Stretching zero-point energy of ethylgermane

Consider the 8 bonds to hydrogen of ethylgermane (SMILES C[CH2][GeH3]), leaving out all other motion: 1 and 2 are C–H (1.103 Å, a = 1.96 Å⁻¹); 3 and 4 are C–H (1.103 Å, a = 1.94 Å⁻¹); 5 is C–H (1.103 Å, a = 1.95 Å⁻¹); 6 and 7 are Ge–H (1.546 Å, a = 1.45 Å⁻¹); 8 is Ge–H (1.545 Å, a = 1.44 Å⁻¹). With Δrᵢ a bond's extension and aᵢ its Morse parameter, let xᵢ = aᵢΔrᵢ ∈ ℝ, pᵢ = −i∂/∂xᵢ and yᵢ = 1 − exp(−xᵢ). Wilson's kinetic matrix and B3LYP/def2-SVP force constants, rounded and without couplings under 0.4%, give symmetric matrices g and f. In cm⁻¹, H = p·gp + y·fy, with

p·gp = 69.7(p₁² + p₂²) + 68.2(p₃² + p₄²) + 68.9p₅² + 35.6(p₆² + p₇²) + 35.2p₈² − 3p₁p₂ − 3.1(p₃p₄ + p₃p₅ + p₄p₅) − 0.3(p₆p₇ + p₆p₈ + p₇p₈),
y·fy = 34000(y₁² + y₂²) + 35000(y₃² + y₄²) + 34400y₅² + 31400(y₆² + y₇²) + 32000y₈² + 400y₁y₂ + 370y₃y₄ + 430(y₃y₅ + y₄y₅).

Bound its lowest eigenvalue E. All claims are about this model, not about experiment.

Bounds, including any figure marked "at least", are rounded outwards (lower ones down, upper ones up); within lower bounds, ε and d·η/2 are rounded up, and the bonds' energies down. The percentages below come from the printed numbers.

Uncoupled, each bond would be a Morse oscillator with energy √(gᵢᵢfᵢᵢ) − gᵢᵢ/4, in all 2·1521.9905 + 2·1527.9419 + 1522.3074 + 2·1048.3795 + 1052.5199 = 10771.4511. Since |2gᵢⱼpᵢpⱼ| ≤ ε(gᵢᵢpᵢ² + gⱼⱼpⱼ²) for ε = |gᵢⱼ|/√(gᵢᵢgⱼⱼ), and likewise for f, paying for the cross terms leaves the shares (0.978, 0.978, 0.954, 0.954, 0.954, 0.99, 0.99, 0.99) of the gᵢᵢ and (0.994, 0.994, 0.987, 0.987, 0.986, 1, 1, 1) of the fᵢᵢ. So E ≥ 2·1500.77 + 2·1482.93 + 1476.71 + 2·1043.16 + 1047.28 = 10577.71, and with one quantum in bond 6 the next level is at least 12611.19.

Completing a square with any vector field F(x) gives p·gp ≥ div F − F·g⁻¹F. Take F = N(y − η) for a matrix N with diagonal d, so that div F = Σdᵢ(1 − yᵢ), and put η = f⁻¹d/2. What remains is a quadratic form, and

E ≥ tr N − d·η/2 whenever f − Nᵀg⁻¹N ⪰ 0.

For N = diag(1527.2, 1527.2, 1518.2, 1518.2, 1513.6, 1052.8, 1052.8, 1056.8) that matrix has the pivots 522, 2.93, 1170, 858, 0.794, 264, 199, 1.11, and E ≥ 10766.8 − 109.48. The choice N = √(gf) makes the matrix vanish. Its trace is half the sum of the harmonic frequencies 2107.4, 2119.0, 2125.3, 3033.1, 3054.5, 3102.6, 3107.4, 3116.6, which before their rounding is at least 10882.9715. It has d = (1539.27, 1539.27, 1544.68, 1544.68, 1539.21, 1057.27, 1057.27, 1061.32) and η = (0.0225, 0.0225, 0.0218, 0.0218, 0.0221, 0.0168, 0.0168, 0.0166), whose unrounded values give d·η/2 ≤ 111.9457.

From above, take the product of exp(−bᵢ(1 − mᵢ)xᵢ + bᵢyᵢ), with b = (22.09, 22.09, 22.65, 22.65, 22.34, 29.7, 29.7, 30.15) and means ⟨y⟩ = m = (0.0225, 0.0225, 0.0218, 0.0218, 0.0221, 0.0168, 0.0168, 0.0166). Its energy is 5330.08 (kinetic) + 5330.35 (variances) + 111.83 (m·fm). Ritz's method multiplies it by polynomials in y. Each distance below is to the best opposite bound, 10771.035252 or 10771.035254, relative to the anharmonic correction 111.9457.

method | bound | distance | time
N diagonal | ≥ 10657.32 | 102% | 30 ms
N on bonds that meet (22 entries) | ≥ 10771.0258 | 0.0084% | 30 ms
N full (64 entries) | ≥ 10771.0258 | 0.0084% | 10 ms
degree 0 (1 function) | ≤ 10772.3 | 1.1% | 40 ms
degree 2 (45 functions) | ≤ 10771.054 | 0.017% | 40 ms
degree 4 (495 functions) | ≤ 10771.035283 | 2.8×10⁻⁵% | 90 ms
degree 6 (3003 functions) | ≤ 10771.035254 | 1.8×10⁻⁶% | 300 ms

Temple's inequality, with the variance 0.001896 at degree 6 and the next level's bound 12611.19, gives E ≥ 10771.035252. That beats the full N. So 10771.035252 ≤ E ≤ 10771.035254 for ethylgermane, and the uncoupled value is too high by at least 0.41.

Forcing some entries of N to zero, and maximizing its trace again, shows what the 5 kinds of pair with the largest |NᵢⱼNⱼᵢ| are worth; the loss is the fall in the lower bound. Couplings are relative to the geometric mean of the diagonal, and the correlation of the y's is the Ritz state's.

pairs | bonds | in g | in f | correlation | loss
(3,4) | C–H, C–H | −0.023 | 0.005 | −0.014 | 27
(3,5) (4,5) | C–H, C–H | −0.023 | 0.006 | −0.014 | 35
(1,2) | C–H, C–H | −0.022 | 0.006 | −0.014 | 24
(6,8) (7,8) | Ge–H, Ge–H | −0.004 | 0 | −0.002 | 6.2
(6,7) | Ge–H, Ge–H | −0.004 | 0 | −0.002 | 4.4

For other masses, recalculate the full N, and the Ritz value at degree 6 with b and m adapted to the new g. A deuteron on bond 1 makes g₁₁ = 37.6 and 10370.131 ≤ E ≤ 10370.142. A deuteron on bond 3 makes g₃₃ = 36.75 and 10367.666 ≤ E ≤ 10367.677. A deuteron on bond 5 makes g₅₅ = 37.12 and 10369.082 ≤ E ≤ 10369.094. A deuteron on bond 6 makes g₆₆ = 18.03 and 10470.556 ≤ E ≤ 10470.567. A deuteron on bond 8 makes g₈₈ = 17.87 and 10470.233 ≤ E ≤ 10470.243. In this model deuterium therefore prefers bond 3 (C–H), by at least 1.4 cm⁻¹.

Gaps and ratios use the printed bounds unless stated. Intermediate decimals and uncertified values are each rounded from full precision. The final lower bound is from Temple's inequality.